Bosons with frustrated hopping on the triangular lattice at fixed chemical potential: moment bootstrap

Each site of the infinite triangular lattice holds any number of bosons, n = b†b. A site has 6 neighbours.
H = Σ_⟨ij⟩ (b_i†b_j + h.c.) + (5/2) Σ n_i(n_i − 1) − Σ n_i.
Bound e, the lowest energy per site over all particle numbers.

Bounds and proved ranges are rounded outwards (lower ends down, upper ends up). Gaps come from the rounded bounds.

For a first lower bound, dropping (b_i + b_j)†(b_i + b_j) ≥ 0 from every bond leaves (5/2)n(n − 1) − 7n on each site. For n = 0, 1, 2, … this convex function starts 0, −7, −9, −6, 2, so e ≥ −9.

Trial states give the upper bounds −2.37 from a mean-field product with ⟨n⟩ = 1.08 and |⟨b⟩| = 0.95; −2.39 from a product of clusters of 3 sites.

The bootstrap works with the moments of a large periodic lattice's ground state, which stays a ground state when averaged over the space group, complex conjugation and the global phase. Let 1 be a neighbour of site 0, and average over the choices. Then
e = −⟨n⟩ + (5/2)⟨b†²b²⟩ + 6⟨b₀†b₁⟩.
Minimizing this under constraints that the ground state obeys gives a lower bound. For any operators O, the matrix ⟨O†O′⟩ is positive (positivity), and ⟨[H, O]⟩ = 0 (stationarity). As no O can lower the energy, the matrix G(O, O′) = ½⟨O†[H, O′] + O′†[H, O]⟩ is positive too (stability). For example,
G(b, b) = ⟨n⟩ − 5⟨b†²b²⟩ − 6⟨b₀†b₁⟩
G(b†, b†) = −1 + 9⟨n⟩ + 5⟨b†²b²⟩ + 6⟨b₀†b₁⟩
G(n, n) = −6⟨b₀†b₁⟩
G(b², b²) = −3⟨b†²b²⟩ − 10⟨b†³b³⟩ − 12⟨b₀†²b₀b₁⟩
G(b†b², b†b²) = −4⟨b†²b²⟩ − 14⟨b†³b³⟩ − 5⟨b†⁴b⁴⟩ − 12⟨b₀†²b₀b₁⟩ − 6⟨b₀†³b₀²b₁⟩
G(b†², b†²) = 6 + 72⟨n⟩ + 63⟨b†²b²⟩ + 10⟨b†³b³⟩ + 24⟨b₀†b₁⟩ + 12⟨b₀†²b₀b₁⟩
G(b, b†b²) = −4⟨b†²b²⟩ − 5⟨b†³b³⟩ − 6⟨b₀†²b₀b₁⟩

The first rung is positivity for the operators 1, b₀², b₀³, and b, b† and n on site 0 and its 6 neighbours. Later rungs add stationarity and stability, which grow with the moments in use, and these groups of operators with their adjoints (not counting any that the first rung has):
hops (12 operators): b_i†b_j, n_j on bonds at site 0
far (24 operators): b within two steps
cubics (62 operators): b_i, n_i b_i, n_i b_j, b_i†b_j² on the hops' bonds
pairs (25 operators): b_i², b_i b_j there
quartics (37 operators): b_i†²b_i², b_i†²b_i b_j, n_i n_j there
integers: ⟨O†(n₀ − m)(n₀ − m − 1)O′⟩ is positive, for m = 0…3 and O of degree 2 or less
Each dual certificate is checked in interval arithmetic. Its residual is controlled by a priori bounds ⟨b†ᵏbᵏ⟩ ≤ 2.4, 3.4, 5.3, 9.6, … for k = 1, 2, …, which follow from G(bᵏ, bᵏ) ≥ 0.

Each row keeps the earlier constraints. Where there was a choice, the first column shows the gap that each candidate would leave, and the best was taken. Gaps to −2.39 are relative to the size of the best trial state's hopping energy, which is 2.72.
gap if added | added | moments | largest matrix | e ≥ | gap | seconds (other candidates excluded)
– | first rung | 9 | 8 | −4.23 | 68% | 0.02
– | stationarity and stability | 14 | 8 | −4.23 | 68% | 0.02
hops 30%, far 68%, cubics 37%, pairs 68%, quartics 58%, integers 59% | hops | 61 | 20 | −3.21 | 30% | 0.04
far 30%, cubics 25%, pairs 29%, quartics 22%, integers 30% | quartics | 168 | 57 | −2.98 | 22% | 0.1
far 21%, cubics 19%, pairs 22%, integers 21% | cubics | 406 | 57 | −2.91 | 19% | 1
far 16%, pairs 19%, integers 19% | far | 527 | 57 | −2.82 | 16% | 2
pairs 16%, integers 15% | integers | 527 | 57 | −2.81 | 15% | 2
– | pairs | 527 | 57 | −2.81 | 15% | 2
The last rung has 51 stationarity equations. Its gap is 31% without stability, 25%* without quartics, 22% without hops, 21% without cubics, 19% without far, 16% without stationarity, 16% without integers and still 15% without pairs. An asterisk means that the solver stalled short of the optimum, and the entry is the best that was certified with those constraints or some of them.

Some optimal moments of the first and last rungs follow. They are uncertified, and quantities at an optimum use their unrounded values. Extremizing a moment on the last rung, with the energy held below the best trial state's, proves a range for it. A dash marks a first-rung moment that isn't in e.
moment | first rung | last rung | proved range
⟨n⟩ | 1.30 | 1.14 | 0.87 to 1.34
⟨b†²b²⟩ | 0.39 | 0.53 | 0.14 to 0.83
⟨b₀†b₁⟩ | −0.65 | −0.50 | −0.57 to −0.30
⟨n₀n₁⟩ | – | 1.24 | 0.66 to 1.75
⟨b†³b³⟩ | – | 0.09 | 0.00002 to 0.26
At the last optimum, G(b, b†b²)² ≤ G(b, b) G(b†b², b†b²) reads 0.440² ≤ 1.48 × 1.43. The bounds leave open whether the density is exactly 1. In all, −2.81 ≤ e ≤ −2.39. Fitted to the last rung's moments, the operator A ≈ b₀ + 0.56n₀b₀ + 0.44 Σ_j b_j − 0.062n₀ Σ_j b_j + 0.12 Σ_j n_j b_j has ⟨A†A⟩ = 0.0024 before rounding, against 1.1 for its first term alone, so its square is a nearly tight constraint.

With stationarity, stability, hops, quartics and cubics added, at other chemical potentials:
coefficient of Σ n | e ≥ | trial state's e | ⟨n⟩
3/2 | −0.70 | −0.38 | 0.28 to 0.87
1/4 | −1.65 | −1.20 | 0.54 to 1.13
−9/4 | −4.50 | −3.91 | 1.02 to 1.65
−7/2 | −6.41 | −5.76 | 1.28 to 1.90